Carrying a lower bound's operators from one molecule to another: 5 electrons in 4 orbitals of the aminomethyl radical with its H3–C–N–H5 dihedral at 150°

The aminomethyl radical (CH₄N, SMILES [CH2]N), turned about its C–N bond so that the dihedral H3–C–N–H5 is 150° (from 41°). Bond lengths in Å: C–N 1.39. We keep 5 electrons in 4 localized ROHF/def2-SVP orbitals of the doublet, and freeze the other 12. Filled in the mean field: 1 = σ(C–N), 2 = sp(N). Half filled: 3 = p(C). Empty: 4 = σ*(C–N).

Let a_p and b_p remove an up and a down electron from orbital p, and E_pq = a_p†a_q + b_p†b_q. Then H = Σ h_pq E_pq + ½ Σ (pq|rs) (E_pq E_rs − δ_qr E_ps) is defined by these rounded integrals, with h_pq = h_qp and (pq|rs) = (qp|rs) = (rs|pq). Any others are set to zero. That can drop small repulsion integrals, apart from their mean field, which we add to h. With that and the rounding, this H is only a model of the active space. Energies are in millihartree.
h11 = −3141, h22 = −2464, h33 = −1885, h44 = −1973, h12 = −103, h13 = 8, h14 = 208, h23 = 29, h24 = 51, h34 = −63
(11|11) = 783, (11|22) = 541, (11|33) = 459, (11|44) = 692, (22|22) = 677, (22|33) = 314, (22|44) = 513, (33|33) = 552, (33|44) = 479, (44|44) = 674
(12|12) = 44, (13|13) = 25, (14|14) = 164, (23|23) = 9, (24|24) = 28, (34|34) = 30
(11|12) = 3, (11|13) = −9, (11|14) = −50, (11|23) = −5, (11|24) = −20, (11|34) = 20, (22|12) = 33, (22|13) = −13, (22|14) = −129, (22|23) = −42, (22|24) = −6, (22|34) = 18, (33|13) = 21, (33|14) = 86, (33|23) = 26, (33|24) = −16, (33|34) = 9, (44|13) = −7, (44|14) = −22, (44|23) = −2, (44|24) = −16, (44|34) = 11
(12|13) = 2, (12|14) = −10, (12|23) = −6, (12|24) = −25, (12|34) = 9, (13|14) = 12, (13|23) = 2, (13|24) = 4, (13|34) = 23, (14|23) = 25, (14|24) = −8, (14|34) = −9, (23|34) = −3

E₀ is the lowest energy of this finite-basis H for 5 electrons with total spin 1/2. ⟨H⟩ is linear in the moments γ_pq = ⟨E_pq⟩ and Γ(pq|rs) = ⟨E_pq E_rs⟩ − δ_qr γ_ps, the spin-free one- and two-electron reduced density matrices (RDMs). As H is real, we can take the state to be real, with γ_pq = γ_qp and Γ(pq|rs) = Γ(rs|pq) = Γ(qp|sr). Minimizing ⟨H⟩ over all values of the moments that meet a chosen set of necessary conditions is a semidefinite program, and gives a lower bound (the variational 2-RDM method, or bootstrap).

Our operators are the excitations E_pq, the triplet excitations M_pq = √6 b_p†a_q, the singlet pairs S_pq = b_q a_p + b_p a_q, the triplet pairs T_pq = √6 a_q a_p, the hole pairs S† and T†, and c_p = √2 a_p and c†. The square roots only clear fractions. Averaging a state over all directions of its spin leaves γ and Γ unchanged, so we always do so, for trial states too. Then γ and Γ determine the averages of our operators' products. Normal ordering gives
⟨E_pq†E_rs⟩ = δ_pr γ_qs + Γ(qp|rs)
⟨M_pq†M_rs⟩ = 3δ_pr γ_qs − Γ(qp|rs) − 2Γ(qs|rp)
⟨S_pq†S_rs⟩ = Γ(pr|qs) + Γ(ps|qr)
⟨T_pq†T_rs⟩ = Γ(pr|qs) − Γ(ps|qr)
For holes, add 2δ_pq w_rs + 2δ_rs w_pq − δ_ps w_rq − δ_rq w_ps to each Γ(pq|rs), where w = δ − γ.

The N-representability conditions that we impose are:
- Sum rules, two for the number of electrons and one for the total spin: Σ γ_pp = 5, Σ_r Γ(pq|rr) = 4γ_pq and Σ Γ(pq|qp) = −4.
- Box bounds: 0 ≤ γ_pp ≤ 2, 0 ≤ Γ(pp|qq) ≤ 4, and any other γ is within ±1 and Γ within ±2.
- ⟨A†A⟩ ≥ 0 for each single operator A above.
- The square O†O has ⟨O†O⟩ ≥ 0 for every real combination O of the operators in a chosen basis, so that their moment matrix ⟨A†B⟩ is positive semidefinite. It has a block for each type of operator, and the constant 1 counts as type E. Complete blocks give the P (S, T), Q (S†, T†) and G (E, M) conditions.

This H is small enough to diagonalize, so we do that first. To make a trial state, we take the main kets of the exact lowest state, and optimize and round their amplitudes. This trial state, which we don't normalize, gives an upper bound. In its kets, pq creates the singlet pair a_p†b_q† + a_q†b_p†, pp creates a_p†b_p†, and a lone p creates a_p†.
ψ = 200|11 22 3⟩ − 15|22 44 3⟩ − 5|13 22 4⟩ − 3|11 33 2⟩ − 3|11 44 3⟩ + 3|14 33 2⟩ − 2|12 44 3⟩ − 2|14 22 3⟩ + |22 33 4⟩
Its energy is U ≈ −8061.492, and its correlation energy, counted from its first ket, is 14.5. The orbitals hold 1.99, 2.00, 1.00 and 0.01 electrons. By the gap we mean U minus the lower bound, and by a gain or loss a rise or fall of the lower bound. We also solve with complete blocks beforehand, and use that bound and E₀ to judge our progress and decide when to stop.

We start with the operators that come nearest to annihilating ψ, those whose ⟨A†A⟩ in ψ is under 0.2 times its average over all states with this number and spin:
Block E: E12, E13, E14, E21, E23, E24, E34, E44
Block M: all but M31, M32, M33, M41, M42 and M43
Block S: S14, S24, S33, S34, S44
Block S†: all but S34† and S44†
Block T: T14, T24, T34
Block T†: all but T34†
Block c: c4
Block c†: c1†, c2†
The bound is then −8795.

At each step we look for single operators or small groups that would rule out the current minimizer, and shortlist them, mainly by cheap estimates that use ψ. We try each candidate by solving again, and keep the one that raises the bound most per operator. Those that we show or work through are picked afterwards: the winner, and a sample that favours large gains and violations. Choices are made before rounding, and ties or very near ties are broken arbitrarily. Gains, losses and computed bounds follow from the rounded gaps, so a very small gain or loss shows as zero. Moments, matrix entries, weights and other diagnostics are each rounded from unrounded values, so they can disagree in the last digits, or show as zero when small. Numbers are computed in floating point unless they are called proved. Proved bounds are rounded outwards, and the windows between them come from the printed numbers, as do percentages. By the minimizer we mean the optimal moments, taken near their analytic centre if they aren't unique.

In tables, O combines the new operators, and perhaps some already in the basis, so that its square has a negative average at the minimizer.

Steps 1 to 5, showing only what we keep:
step | gap | add | O | ⟨O†O⟩ | in ψ | gain
1 | 734 | E41 | E13 + E14 + E41 | −6.0 | 1.7 | 535
2 | 198.6 | S34† | S12† + 0.8 S34† | −3.1 | 0.61 | 120.9
3 | 77.7 | S44† | S22† + 0.6 S44† | −3.4 | 1.4 | 67.1
4 | 10.63 | E32 | E14 + 0.2 E32 | −0.035 | 0.040 | 4.47
5 | 6.16 | E31 | E34 + 0.2 E31 | −0.026 | 0.032 | 1.99

With 5 operators added, the gap is 4.17. We stop here, and accept this gap against the 1.399 that complete blocks would leave. We try removing each operator in turn, and drop 15 that add little. We keep these, with a gap of 4.33:
Complete blocks: S†
Block E: all but the constant, E11, E13, E22, E33, E42 and E43
Block M: M11, M12, M14, M23, M44
Block S: S33, S44
Block T†: all but T34†

The dual solution is a certificate: it writes ⟨H⟩ as the bound plus nonnegative terms, such as weighted squares. A term's slack is its value in ψ, so the slacks add up to the gap and show where the bound, or ψ, falls short. In a tight certificate, an operator's square can therefore have a large weight only if the operator nearly annihilates ψ. A certificate's split into squares isn't unique, so squares that we quote in different places can come from different splits.

The sum-of-squares certificate for the conditions that we chose, rounded to rational numbers and verified in exact arithmetic, proves E₀ ≥ −8065.83. These are some of its main squares:
weight | operator | slack
462 | E14 − 0.15 E44 + 0.11 E21 + 0.1 E23 + … | 0.60
219 | S11† − 0.2 S14† − 0.14 S24† + 0.09 S44† + … | 0.21
198 | S22† − 0.14 S23† + 0.13 S24† − 0.06 S13† + … | 0.14
141 | E34 + 0.37 E21 − 0.13 E12 + 0.1 E24 + … | 0.98
Since E14 puts an electron into the nearly full σ(C–N), it nearly annihilates ψ, and its square averages to only 0.012 there.
To see why S11† and S44† go together, note that S11†|22 44 3⟩ = S44†|11 22 3⟩. These kets have amplitudes −15 and 200 in ψ, so they cancel in S11† + 0.075 S44†. Its square averages to 0.00010 in ψ, against 0.022 for S11† alone.
Since S22† puts an electron into the nearly full sp(N), it nearly annihilates ψ, and its square averages to only 0.0009 there.

With the trial state, we have proved −8065.83 ≤ E₀ ≤ −8061.49, a window of 4.34, or 30% of ψ's correlation energy. Our earlier diagonalization gave E₀ ≈ −8061.67, so the lower bound is off by 4.16 and the upper by 0.18.

The next molecule: The reacting complex NC···Cl···SCH₃, with Cl 2.19 Å from C2 and 2.48 Å from S, in a straight line. We keep 5 electrons in 4 localized ROHF/6-31G* orbitals of the doublet, and freeze the other 50. Filled in the mean field: 1 = σ(Cl–C2), 2 = p(Cl). Half filled: 3 = p(S). Empty: 4 = σ*(C2–Cl–S). We choose molecules whose active orbitals, when localized, have the same pattern of σ and π bonds, if any. We number each one's orbitals to match the last as well as we can, by their integrals and mean-field density, and carry each operator over by those numbers. H now has these integrals:
h11 = −2078, h22 = −2008, h33 = −1289, h44 = −1664, h12 = −4, h13 = −9, h14 = 203, h23 = 1, h34 = 223
(11|11) = 497, (11|22) = 368, (11|33) = 216, (11|44) = 439, (22|22) = 532, (22|33) = 230, (22|44) = 381, (33|33) = 393, (33|44) = 257, (44|44) = 429
(12|12) = 16, (13|13) = 37, (14|14) = 128, (23|23) = 5, (24|24) = 17, (34|34) = 66
(11|13) = −57, (11|14) = 24, (11|34) = −97, (22|13) = 16, (22|14) = −107, (22|23) = −2, (22|34) = −43, (33|13) = 38, (33|14) = −9, (33|34) = 69, (44|13) = −28, (44|14) = −6, (44|34) = −66
(12|23) = 5, (12|24) = −15, (13|14) = −52, (13|34) = 38, (14|34) = −24, (23|24) = −5

As before, we first diagonalize H, solve with complete blocks, and make a trial state:
ψ = 100|11 22 3⟩ − 16|22 44 3⟩ + 12|22 34 1⟩ − 7|22 33 1⟩ − 7|22 33 4⟩ + 5|14 22 3⟩ − 3|22 44 1⟩ − 2|11 44 3⟩
Its energy is U ≈ −6174.643, and its correlation energy, counted from its first ket, is 33. The orbitals hold 1.92, 2.00, 1.01 and 0.08 electrons, each rounded separately.

With the same 32 operators, the bound is −6244.2 and the gap is 69.6. This is what removing some of them would lose, for the last H and for this one:
operator | loss before | loss now
E12 | 0.13 | 0.0
E14 | 12.35 | 25.7
E31 | 2.03 | 2.2
M11 | 0.57 | 0.0
S14† | 118.0 | 403
S22† | 60.3 | 41.7
S23† | 272.9 | 47.7
S34† | 6.45 | 313
T13† | 1.82 | 148.0

Step 1. The gap is 69.6. We try 32 candidates, and show 10.
Slack in each block or other part of the certificate, leaving out any that rounds to zero: E 10, M 1, S 3, S† 54, T† 2.
Terms with most slack, taking at most one from each block: the square of S34† − 0.56 S44† − 0.52 S11† + 0.47 S13† + … with weight 37 has 53.
(a) The minimizer has Γ(33|34) = −0.62 (−0.02 in ψ; coefficient 138 in ⟨H⟩, counting every term with this moment), γ34 = −0.54 (−0.03 in ψ; coefficient 446 in ⟨H⟩), γ33 = 1.05, γ44 = 0.23, Γ(33|33) = 0.11 and Γ(34|43) = 0.11. For O = E34 + 0.7 E33,
⟨O†O⟩ = [γ44 + Γ(34|43)] + 0.49[γ33 + Γ(33|33)] + 1.4[γ34 + Γ(33|34)] = 0.34 + 0.57 − 1.62 = −0.71, against 0.49 in ψ.
Adding E33 gains 43.4.
(b) The minimizer has Γ(33|44) = 0.13. For O = S33 + S34,
⟨O†O⟩ = 2Γ(33|33) + [Γ(33|44) + Γ(34|43)] + 4Γ(33|34) = 0.22 + 0.24 − 2.48 = −2.02, against 0.01 in ψ.
Adding S34 gains 55.5.
Gains from other candidates: the constant → 29.0; E22 → 17.5; M33 → 0.7; M43 → 30.3; S13 → 1.1; T13 and T14 → 3.7; T34† → 1.1; c3 and c4 → 1.5.
We keep S34, which takes a singlet pair from p(S) and σ*(C2–Cl–S).

If a square averages to −v at the minimizer, forcing it up to zero should raise the bound by about kv²/2, where k is its stiffness. A new operator often gains more than that, since it allows other squares too. One extra solve gives the stiffness of every square: 1/k = gᵀ(∇²Φ)⁻¹g, where g is the gradient of that average with respect to the independent moments, and Φ = −μ Σ log det is the interior-point solver's barrier, summed over the blocks and scalar inequalities, at the central path's point with μ = gap/200. These estimates can be a poor guide, so we leave them out of a step's table, or its set of worked examples, if that has an estimate far above the gap.

Step 2. The gap is 14.08. We try 29 candidates, and show 12.
Slack by part: E 4.8, M 1.9, S 2.2, S† 4.5, T† 0.7.
(a) The minimizer has γ33 = 1.06 (1.01 in ψ). For A = T13† and B = T34†,
⟨A†A⟩ = 6 − 3γ11 − 3γ33 + Γ(11|33) − Γ(13|31) = 0.012
⟨A†B⟩ = 3γ14 + Γ(13|34) − Γ(14|33) = −0.27, ⟨B†B⟩ = 6 − 3γ33 − 3γ44 + Γ(33|44) − Γ(34|43) = 2.63
So O = A + 0.1B has ⟨O†O⟩ = −0.016, against 0.073 in ψ.
Adding T34† would give the enlarged matrix the lowest eigenvalue −0.016, whose eigenvector's square has stiffness 640, which suggests a gain of 0.08. It gains 0.12.
(b) The minimizer has Γ(34|44) = 0.077 (−0.02 in ψ; coefficient −132 in ⟨H⟩), Γ(33|44) = 0.17 (0.08 in ψ), γ44 = 0.130, Γ(34|43) = −0.02 and Γ(44|44) = 0.08. For O = M34 + 0.8 M44,
⟨O†O⟩ = [3γ44 − 2Γ(33|44) − Γ(34|43)] + 0.64[3γ44 − 3Γ(44|44)] − 4.8Γ(34|44) = 0.07 + 0.10 − 0.37 = −0.20, against 0.21 in ψ.
Adding M34 would give eigenvalue −0.13 and stiffness 120, so we expect 1.0. It gains 1.52.
(c) The minimizer has Γ(34|44) = 0.08 (−0.02 in ψ; coefficient −132 in ⟨H⟩). For A = S44, B = S34, C = S13 and D = S11,
⟨A†A⟩ = 2Γ(44|44) = 0.15
⟨A†B⟩ = 2Γ(34|44) = 0.15, ⟨B†B⟩ = Γ(33|44) + Γ(34|43) = 0.15
⟨A†C⟩ = 2Γ(14|34) = 0.18, ⟨B†C⟩ = Γ(13|34) + Γ(14|33) = −0.27, ⟨C†C⟩ = Γ(11|33) + Γ(13|31) = 1.03
⟨A†D⟩ = 2Γ(14|14) = −0.76, ⟨B†D⟩ = 2Γ(13|14) = 0.07, ⟨C†D⟩ = 2Γ(11|13) = 0.13, ⟨D†D⟩ = 2Γ(11|11) = 3.80
So O = A − 0.8B − 0.3C + 0.2D has ⟨O†O⟩ = −0.33, against 0.015 in ψ.
Adding S11 and S13 would give eigenvalue −0.21 and stiffness 250, so we expect 5.5. They gain 7.07, and separately they gain 2.62 and 2.28.
Gains from other candidates: the constant and E33 → 4.11; E11 → 0.17; E11 and E33 → 3.40; E33 → 1.04; M33 → 0.39; M41 → 0.07; S11 → 2.62; S13 → 2.28; S14 → 0.10.
We keep S11 and S13. Note that S44|22 44 3⟩ = S11|11 22 3⟩. These kets have amplitudes −16 and 100 in ψ, so they cancel in S44 + 0.16 S11. Its square averages to 0.0050 in ψ, against 0.10 for S44 alone. The new certificate has S11 in the square of S44 − 0.98 S34 − 0.31 S13 + 0.22 S11 + …, with weight 29, and its cross terms with S11 supply 26 of the coefficient 128 of Γ(14|14) in ⟨H⟩.

Steps 3 and 4, showing only what we keep:
step | gap | add | O | ⟨O†O⟩ | in ψ | gain
3 | 7.01 | S14 | S14 + S44 + 0.2 S11 | −0.057 | 0.010 | 1.46
4 | 5.55 | M33, M41 | M14 − 0.2 M41 − 0.1 M33 | −0.055 | 0.035 | 1.81

With 6 operators added, the gap is 3.74. We stop here, and accept this gap against the 1.798 that complete blocks would leave. We try removing each operator in turn, and drop 9 that add little. We keep these, with a gap of 3.88:
Complete blocks: S†
Block E: E21, E24, E31
Block M: M11, M14, M23, M33, M41
Block S: all but S12, S22, S23 and S24
Block T†: all but T34†

The sum-of-squares certificate for the conditions that we chose, rounded to rational numbers and verified in exact arithmetic, proves E₀ ≥ −6178.53. These are some of its main squares:
weight | operator | slack
95 | S34 + 0.48 S33 − 0.29 S14 − 0.18 S44 + … | 0.39
83 | S11† − 0.28 S13† − 0.22 S34† + 0.19 S44† + … | 0.35
37 | M14 − 0.49 M11 − 0.16 M41 − 0.13 M33 + … | 0.88
33 | S44 + 0.7 S33 + 0.42 S14 + 0.19 S11 + … | 0.21
Note that S11†|22 44 3⟩ = S44†|11 22 3⟩. These kets have amplitudes −16 and 100 in ψ, so they cancel in S11† + 0.16 S44†. Its square averages to 0.019 in ψ, against 0.12 for S11† alone.

With the trial state, we have proved −6178.53 ≤ E₀ ≤ −6174.64, a window of 3.89, or 12% of ψ's correlation energy. Our earlier diagonalization gave E₀ ≈ −6174.78, so the lower bound is off by 3.75 and the upper by 0.14.

The next molecule: The reacting complex Cl···F···NH₂, with F 1.63 Å from Cl and 3.46 Å from N, in a straight line. Its heavy atoms lie in the xy plane. We keep 5 electrons in 4 localized ROHF/def2-SVP orbitals of the doublet, and freeze the other 30. Filled in the mean field: 1 = σ(F–Cl), 2 = pz(F). Half filled: 3 = p(N). Empty: 4 = σ*(F–Cl). H now has these integrals:
h11 = −3204, h22 = −3073, h33 = −1068, h44 = −2056, h13 = 5, h14 = −594, h34 = −4
(11|11) = 772, (11|22) = 686, (11|33) = 135, (11|44) = 601, (22|22) = 909, (22|33) = 153, (22|44) = 535, (33|33) = 676, (33|44) = 124, (44|44) = 546
(12|12) = 46, (14|14) = 179, (24|24) = 23
(11|13) = −3, (11|14) = 144, (11|34) = 2, (22|13) = −2, (22|14) = 230, (33|13) = 2, (33|14) = 19, (33|34) = −8, (44|13) = −3, (44|14) = 53, (44|34) = 3
(12|24) = 28

As before, we first diagonalize H, solve with complete blocks, and make a trial state:
ψ = 200|11 22 3⟩ − 24|22 44 3⟩ − 4|11 44 3⟩ − 3|14 22 3⟩
Its energy is U ≈ −8734.820, and its correlation energy, counted from its first ket, is 22. The orbitals hold 1.97, 2.00, 1.00 and 0.03 electrons.

With the same 29 operators, the bound is −8734.905 and the gap is 0.085. This is what removing some of them would lose, for the last H and for this one:
operator | loss before | loss now
E21 | 0.58 | 0.000
M11 | 0.60 | 0.012
M33 | 2.29 | 0.003
S34 | 99.4 | 1.328
S24† | 83.2 | 288.4
T12† | 85.7 | 354
T24† | 34.7 | 350

We add nothing here, and accept this gap against the 0.011 that complete blocks would leave. We try removing each operator in turn, and drop E21, E24, E31, M14, M23, S13, T13† and T14†, which add little. The gap is then 0.089.

The sum-of-squares certificate for the conditions that we chose, rounded to rational numbers and verified in exact arithmetic, proves E₀ ≥ −8734.909. These are some of its main squares:
weight | operator | slack
333 | S11† + 0.17 S14† + 0.12 S44† + 0.03 S22† | 0.0001
208 | S22† + 0.06 S14† + … | 0.003
64 | S33 − 0.08 S34 + 0.03 S14 | 0.006
45 | S44 + 0.28 S14 + 0.12 S11 + … | 0.074
Note that S11†|22 44 3⟩ = S44†|11 22 3⟩. These kets have amplitudes −24 and 200 in ψ, so they cancel in S11† + 0.12 S44†. Its square averages to 0 in ψ, against 0.057 for S11† alone.

With the trial state, we have proved −8734.909 ≤ E₀ ≤ −8734.819, a window of 0.090, or 0.41% of ψ's correlation energy. Our earlier diagonalization gave E₀ ≈ −8734.828, so the lower bound is off by 0.081 and the upper by 0.009.

Here is a summary, with the gap that each H has if we give it the final basis, or complete blocks:
molecule | gap at first | added | dropped | kept | gap then | with the final basis | with complete blocks
1 | 734 | 5 | 15 | 32 | 4.33 | 370 | 1.399
2 | 69.6 | 6 | 9 | 29 | 3.88 | 27.09 | 1.798
3 | 0.085 | 0 | 8 | 21 | 0.089 | 0.089 | 0.011